Bottom of the lowest band, from local energies, in an orthorhombic lattice with space group Pca2₁

A particle in the infinite continuum has H = −∇² + V, where

V = −0.2 C₁ − 0.1 C₂ − 0.2 C₃ − 0.05 C₄
C₁ = cos y
C₂ = sin x sin y
C₃ = cos x sin y sin z
C₄ = sin 2z

The coordinates are the phases bᵢ·r of the cell's reciprocal basis, so ∇² = ∂x² + 0.75∂y² + 1.25∂z², with energies in units of ħ²b₁²/2m. Reciprocal vectors G = (h, j, l) have integer entries, and |G|² = h² + 0.75j² + 1.25l². Bound the least energy E₀, which is measured from V's mean.

Bounds are rounded outwards (lower ones down, upper ones up). Percentages come from the printed numbers.

Term by term V ≥ −(0.2×1 + 0.1×1 + 0.2×1 + 0.05×1) = −0.55, and subdividing the cell proves V ≥ v = −0.327. To improve on E₀ ≥ −0.327, write H = (∇ + ∇S)†·(∇ + ∇S) + ε, with S real and periodic. Here ε = V + ∇²S − |∇S|² is the local energy of exp(−S). The first term is nonnegative and annihilates exp(−S), so min ε ≤ E₀ ≤ max ε (Barta).

Build S from C₁, C₂, C₃ and C₄. Each symmetrized wave C below has −∇²C = tC, so its coefficient in ∇Cᵢ·∇Cⱼ is that in CᵢCⱼ times (tᵢ + tⱼ − t)/2.

wave | t | size at most
C₁ | 0.75 | 1
C₂ | 1.75 | 1
C₃ | 3 | 1
C₄ | 5 | 1
C₅ = cos x sin y cos z | 3 | 1
C₆ = cos 2y | 3 | 1
C₇ = cos 2x | 4 | 1
C₈ = sin x sin 2y | 4 | 1
C₉ = cos 2z | 5 | 1
C₁₀ = sin 2x sin z | 5.25 | 1
C₁₁ = cos x sin 2y sin z | 5.25 | 1
C₁₂ = cos y sin 2z | 5.75 | 1
C₁₃ = sin x sin y sin 2z | 6.75 | 1
C₁₄ = cos 2x cos 2y | 7 | 1
C₁₅ = cos 2y cos 2z | 8 | 1
C₁₆ = sin 2x cos 2y sin z | 8.25 | 1
C₁₇ = cos 2x cos 2z | 9 | 1
C₁₈ = cos 2x cos 2y cos 2z | 12 | 1
C₁₉ = cos x sin y cos 3z | 13 | 1
C₂₀ = cos 4z | 20 | 1

C₁² = 1/2 + (1/2) C₆, so |∇C₁|² = 3/8 − (3/8) C₆
C₁C₂ = (1/2) C₈, so ∇C₁·∇C₂ = −(3/8) C₈
C₁C₃ = (1/2) C₁₁, so ∇C₁·∇C₃ = −(3/8) C₁₁
C₁C₄ = C₁₂, so ∇C₁·∇C₄ = 0
C₂² = 1/4 − (1/4) C₆ − (1/4) C₇ + (1/4) C₁₄, so |∇C₂|² = 7/16 − (1/16) C₆ + (1/16) C₇ − (7/16) C₁₄
C₂C₃ = (1/4) C₁₀ − (1/4) C₁₆, so ∇C₂·∇C₃ = −(1/16) C₁₀ + (7/16) C₁₆
C₂C₄ = C₁₃, so ∇C₂·∇C₄ = 0
C₃² = 1/8 − (1/8) C₆ + (1/8) C₇ − (1/8) C₉ − (1/8) C₁₄ + (1/8) C₁₅ − (1/8) C₁₇ + (1/8) C₁₈, so |∇C₃|² = 3/8 − (3/16) C₆ + (1/8) C₇ − (1/16) C₉ + (1/16) C₁₄ − (1/8) C₁₅ + (3/16) C₁₇ − (3/8) C₁₈
C₃C₄ = (1/2) C₅ − (1/2) C₁₉, so ∇C₃·∇C₄ = (5/4) C₅ + (5/4) C₁₉
C₄² = 1/2 − (1/2) C₂₀, so |∇C₄|² = 5/2 + (5/2) C₂₀

For S = s₁C₁ + s₂C₂ + s₃C₃ + s₄C₄, ε has mean −0.375 s₁² − 0.4375 s₂² − 0.375 s₃² − 2.5 s₄², and its terms include C₁ times −0.2 − 0.75 s₁, C₂ times −0.1 − 1.75 s₂, C₃ times −0.2 − 3 s₃ and C₄ times −0.05 − 5 s₄.

The coefficients −4/15, −2/35, −1/15 and −0.01 would make ∇²S cancel V. Tuned for a term-by-term estimate, S = −0.26 C₁ − 0.057 C₂ − 0.067 C₃ − 0.01 C₄ gives
ε = −0.0287048125 − 0.005 C₁ − 0.00025 C₂ + 0.001 C₃ − 0.001675 C₅ + 0.02639475 C₆ − 0.0007641875 C₇ + 0.011115 C₈ + 0.0002805625 C₉ + 0.000477375 C₁₀ + 0.013065 C₁₁ + 0.001140875 C₁₄ + 0.000561125 C₁₅ − 0.003341625 C₁₆ − 0.0008416875 C₁₇ + 0.001683375 C₁₈ − 0.001675 C₁₉ − 0.00025 C₂₀.
The waves add up to at most 0.06952 in size, so E₀ ≥ −0.0983.

Tuned for the true minimum, S = −0.22 C₁ − 0.053 C₂ − 0.063 C₃ − 0.01 C₄ gives
ε = −0.0211173125 − 0.035 C₁ − 0.00725 C₂ − 0.011 C₃ − 0.001575 C₅ + 0.01906975 C₆ − 0.0006716875 C₇ + 0.008745 C₈ + 0.0002480625 C₉ + 0.000417375 C₁₀ + 0.010395 C₁₁ + 0.000980875 C₁₄ + 0.000496125 C₁₅ − 0.002921625 C₁₆ − 0.0007441875 C₁₇ + 0.001488375 C₁₈ − 0.001575 C₁₉ − 0.00025 C₂₀.
At (0, π/2, π/2), ε ≈ −0.0506, and subdivision proves −0.0547 ≤ ε ≤ 0.038 everywhere.

Since min ε is concave in S, it can be maximized numerically, and then proved by subdivision. The listed waves join S in order of their terms' sizes in the last ε above. The shortfall is measured from the upper end of −0.029118 ≤ E₀ ≤ −0.029117, which Ritz's method and a Schur complement give in 404 fully symmetric functions (the ground state is positive, so it has that symmetry).

waves in S | rounded coefficients of C₁, C₂, C₃, C₄ | E₀ ≥ | relative shortfall | time
C₁, C₂, C₃ and C₄ | −0.22, −0.053, −0.063, −0.010 | −0.0546 | 88% | 0.1 s
+ C₆, C₁₁ | −0.25, −0.055, −0.065, −0.010 | −0.0401 | 38% | 0.3 s
+ C₅, C₈, C₁₆ | −0.26, −0.056, −0.066, −0.010 | −0.0352 | 21% | 0.3 s
+ C₇, C₁₄, C₁₇, C₁₈, C₁₉ | −0.26, −0.056, −0.066, −0.010 | −0.0332 | 14% | 0.5 s
+ C₉, C₁₀, C₁₂, C₁₃, C₁₅, C₂₀ | −0.26, −0.056, −0.066, −0.010 | −0.0322 | 11% | 0.6 s
+ 20 more from the previous row's ε | −0.26, −0.057, −0.067, −0.010 | −0.02932 | 0.70% | 1.1 s

Add one wave to C₁, C₂, C₃ and C₄ and optimize again, for six of the 16 others. C₅ with a rounded coefficient of −0.00084 gives E₀ ≥ −0.0523 (removing 9.0% of the shortfall), C₆ with 0.0054 gives −0.0444 (40%) and C₁₉ with −0.00020 gives −0.0522 (9.4%). C₈, C₁₁ and C₁₆ each remove little or nothing.

Second-order perturbation theory gives −0.2²×(1/2)/0.75 − 0.1²×(1/4)/1.75 − 0.2²×(1/8)/3 − 0.05²×(1/2)/5 ≈ −0.03001, which is provably too low, by about 3.1% of |E₀|.